Spin conditions in density-matrix bounds: MgC at 3.6 Å, (6e, 8o)

The bond is stretched from 2.11 to 3.6 Å. H is the Coulomb Hamiltonian of 6 electrons in the 8 natural orbitals of a CASSCF/def2-SVP solution, averaged equally over ³A₂ and ¹A₂, with 6 inner orbitals (4 a₁, 1 b₁, 1 b₂) kept full. This finite model is defined by its integrals in double precision, and its lower bounds say nothing about the continuum.

Orbitals (C2v labels; main atomic weights):
1 (a₁): C 2sσ
2 (a₁): Mg 3sσ
3 (b₁), 4 (b₂): C 2pπ
5 (a₁): σ; C 2p 50%, Mg 3p 48%
6 (b₁), 7 (b₂): Mg 3pπ
8 (a₁): σ*; Mg 3p 49%, C 2p 48%

The determinant Φ with occupations |22110000⟩ and unpaired spins up lies at −237.1752 hartree. E is H's lowest triplet eigenvalue, in millihartree (mEh) from there, and −E will be called the correlation energy. How much does each way of imposing the spin tighten the lower bound, and can the bounds order the triplet and the singlet of this H?

Energy bounds are rounded outwards (lower ones down, upper ones up). The gaps and percentages that follow come from the printed numbers.

⟨H⟩ is linear in the one- and two-electron density matrices (the moments), so its minimum under conditions that every state obeys is a lower bound, here certified in interval arithmetic. The minimizing moments are called the optimum. With annihilators a, occupations n = a†a and their total N, ⟨B†B⟩ ≥ 0 for any linear combination B of monomials aa (D), a†a† (Q) or a†a (G). For aaa (T1) or a†aa (T2), the three-electron terms cancel in ⟨B†B + BB†⟩ ≥ 0. T2′ is ⟨B†B + CC†⟩ ≥ 0, where C is of type a†aa and B adds single annihilators to it.

Full CI (384 ³A₂ functions) gives a state Ψ with the leading weights |22110000⟩ 0.900, |20110200⟩ 0.023, |20110020⟩ 0.023, |20112000⟩ 0.015, |02111001⟩ 0.010, |20111001⟩ 0.0097 and occupations 1.952, 1.847, 1.000, 1.000, 0.065, 0.048, 0.048, 0.040. Ψ proves E ≤ −50.622 and is numerically exact, so a lower bound's gap to that is its own slack. The lowest singlet (¹A₁, led by |22200000⟩ 0.450, |22020000⟩ 0.450) is at most 7.500, the lowest quintet (⁵A₂, led by |21111000⟩ 0.696, |12111000⟩ 0.076) is at most 40.5 and the lowest septet (⁷B₁, led by |11111010⟩ 0.548, |11110011⟩ 0.451) is at most 175.1.

With only ⟨X(N − 6)⟩ = 0, for X = 1 or a†a, every spin is admitted. ⟨X(S_z − 1)⟩ = 0 admits every S ≥ 1. ⟨S²⟩ = 2 on spin-averaged moments admits mixtures, such as 2/3 singlet and 1/3 quintet (2/3×0 + 1/3×6 = 2). Those trial states give 2/3×7.500 + 1/3×40.5 ≈ 18.5, which is above E, so this mixture does no harm. One can also fix ⟨S²⟩ together with any S_z of the triplet. In the top component, S_z = 1, which is Ψ's and has 4 ↑ and 2 ↓ electrons, ⟨S₋S₊⟩ = 2 − 1×2 = 0, so ⟨XS₊⟩ = 0 as well.

Lower bounds on E, with gaps over the correlation energy:
imposed | moments | DQG | DQG+T1 | DQG+T1+T2′ | seconds | ⟨S²⟩ at DQG
no spin | 352 | −67.01 (32%) | −61.14 (21%) | −51.361 (1.5%) | 0.1/0.2/1.3 | 2.02
S², averaged | 352 | −67.00 (32%) | −61.13 (21%) | −51.358 (1.5%) | 0.09/0.2/1.3 | 2.00
S_z = 1 alone | 876 | −57.17 (13%) | −52.69 (4.1%) | −50.795 (0.34%) | 0.5/1/7.6 | 2.21
S², S_z = 0 | 876 | −66.80 (32%) | −60.08 (19%) | −51.252 (1.2%) | 0.5/0.8/6.6 | 2.00
S², S_z = 1, S₊ | 876 | −53.86 (6.4%) | −52.309 (3.3%) | −50.727 (0.21%) | 0.5/1/7.8 | 2.00

The top component closes 80% of the averaged DQG gap. In a true triplet, the projection theorem gives that component's n↑, n↓ = n/2 ± 1/2 ⟨s·S⟩ for an orbital with occupation n and spin s. At the DQG optima (uncertified):
orbital | n↑, n↓ in Ψ | top component | averaged n | averaged ⟨s·S⟩ | implied n↑, n↓
1 | 0.977, 0.976 | 0.974, 0.972 | 1.875 | 0.058 | 0.967, 0.909
2 | 0.923, 0.923 | 0.904, 0.909 | 1.811 | −0.041 | 0.885, 0.926
3 | 0.999, 0.001 | 0.961, 0.005 | 0.927 | 0.934 | 0.931, −0.004
4 | 0.999, 0.001 | 0.961, 0.005 | 0.927 | 0.934 | 0.931, −0.004
5 | 0.033, 0.032 | 0.093, 0.036 | 0.217 | 0.090 | 0.154, 0.064
6 | 0.024, 0.024 | 0.027, 0.025 | 0.052 | −0.014 | 0.019, 0.033
7 | 0.024, 0.024 | 0.027, 0.025 | 0.052 | −0.014 | 0.019, 0.033
8 | 0.020, 0.020 | 0.053, 0.023 | 0.140 | 0.052 | 0.096, 0.044
No triplet has n₃↓ = −0.004 or n₄↓ = −0.004.

With S_z = 1 alone, the DQG optimum breaks ⟨XS₊⟩ = 0 for X = a†₄↓a₄↑.
term of XS₊ | Ψ | that optimum
a†₁↑a†₄↓a₄↑a₁↓ | 0.000 | 0.010
a†₂↑a†₄↓a₄↑a₂↓ | 0.000 | −0.011
a†₃↑a†₄↓a₄↑a₃↓ | 0.000 | 0.026
n₄↓ − n₄↑n₄↓ | 0.001 | 0.027
a†₄↓a†₅↑a₅↓a₄↑ | 0.000 | 0.012
a†₄↓a†₆↑a₆↓a₄↑ | 0.000 | 0.000
a†₄↓a†₇↑a₇↓a₄↑ | 0.000 | 0.000
a†₄↓a†₈↑a₈↓a₄↑ | 0.000 | 0.005
sum | 0.001 (0 before rounding) | 0.069

Even in the top component, the DQG optimum violates T1, for example on orbitals 1 [C 2sσ], 2 [Mg 3sσ], 5 [σ] and 8 [σ*]. Take B₁ = a₂↑a₁↓a₁↑ and B₂ = a₈↑a₅↑a₁↓ (braces are anticommutators).
rounded mean of | Ψ | DQG
{B₁†, B₁} = n₁↑n₁↓n₂↑ + (1−n₁↑)(1−n₁↓)(1−n₂↑) = 1 − n₁↑ − n₁↓ − n₂↑ + n₁↑n₁↓ + n₁↑n₂↑ + n₁↓n₂↑ | 0.9029 | 0.9037
{B₂†, B₂} = n₁↓n₅↑n₈↑ + (1−n₁↓)(1−n₅↑)(1−n₈↑) | 0.0010 | −0.0009
{B₁†, B₂} = −[n₁↓ + (1−n₁↓)]a†₁↑a†₂↑a₈↑a₅↑ = −a†₁↑a†₂↑a₈↑a₅↑ | 0.0134 | 0.0453
The last column's −0.0009 for B₂ is already impossible, and the cross term makes it worse. For B = B₁ − 12B₂, ⟨B†B + BB†⟩ = 0.9037 − 144×0.0009 − 24×0.0453 = −0.3131, against 0.7253 in Ψ. Alone, this 2×2 block gains next to nothing.

There too, the DQG optimum violates T2, for example on orbitals 1 [C 2sσ], 2 [Mg 3sσ], 5 [σ] and 8 [σ*]. Take B₁ = a†₂↑a₅↓a₁↓ and B₂ = a†₂↑a₈↓a₁↓.
rounded mean of | Ψ | DQG
{B₁†, B₁} = n₁↓(1−n₂↑)n₅↓ + (1−n₁↓)n₂↑(1−n₅↓) = n₂↑ − n₁↓n₂↑ + n₁↓n₅↓ − n₂↑n₅↓ | 0.030 | 0.019
{B₂†, B₂} = n₁↓(1−n₂↑)n₈↓ + (1−n₁↓)n₂↑(1−n₈↓) | 0.018 | 0.006
{B₁†, B₂} = [n₁↓(1−n₂↑) − (1−n₁↓)n₂↑]a†₅↓a₈↓ = (n₁↓ − n₂↑)a†₅↓a₈↓ | 0.022 | 0.018
In the last column the cross term's size exceeds the Cauchy–Schwarz limit √(0.019×0.006) = 0.011. For B = B₁ − B₂, ⟨B†B + BB†⟩ = 0.019 + 0.006 − 2×0.018 = −0.011, against 0.004 in Ψ. Alone, this 2×2 block gives E ≥ −53.55, closing 9.6% of the gap.

With averaged moments, the DQG optimum violates T1, for example on orbitals 1 [C 2sσ], 5 [σ] and 8 [σ*]. For B = a₈↑a₅↑a₁↓, {B†, B} = n₁↓n₅↑n₈↑ + (1−n₁↓)(1−n₅↑)(1−n₈↑) = 1 − n₁↓ − n₅↑ − n₈↑ + n₁↓n₅↑ + n₁↓n₈↑ + n₅↑n₈↑ has the mean 0.001 in the averaged Ψ, but −0.005 in that optimum.

The singlet is bounded with averaged moments and ⟨S²⟩ = 0. With the top component's bounds and the two trial energies, that encloses its height above the triplet.
conditions | singlet ≥ | at least | at most
DQG | 0.88 | 0.88 − (−50.622) = 51.502 | 7.500 − (−53.86) = 61.360
DQG+T1 | 2.72 | 2.72 − (−50.622) = 53.342 | 7.500 − (−52.309) = 59.809
DQG+T1+T2′ | 7.211 | 7.211 − (−50.622) = 57.833 | 7.500 − (−50.727) = 58.227
DQG proves that the triplet is the lower of the two in these orbitals, and the last rung pins the splitting to a width of 0.394, or 0.68% of the trial energies' difference.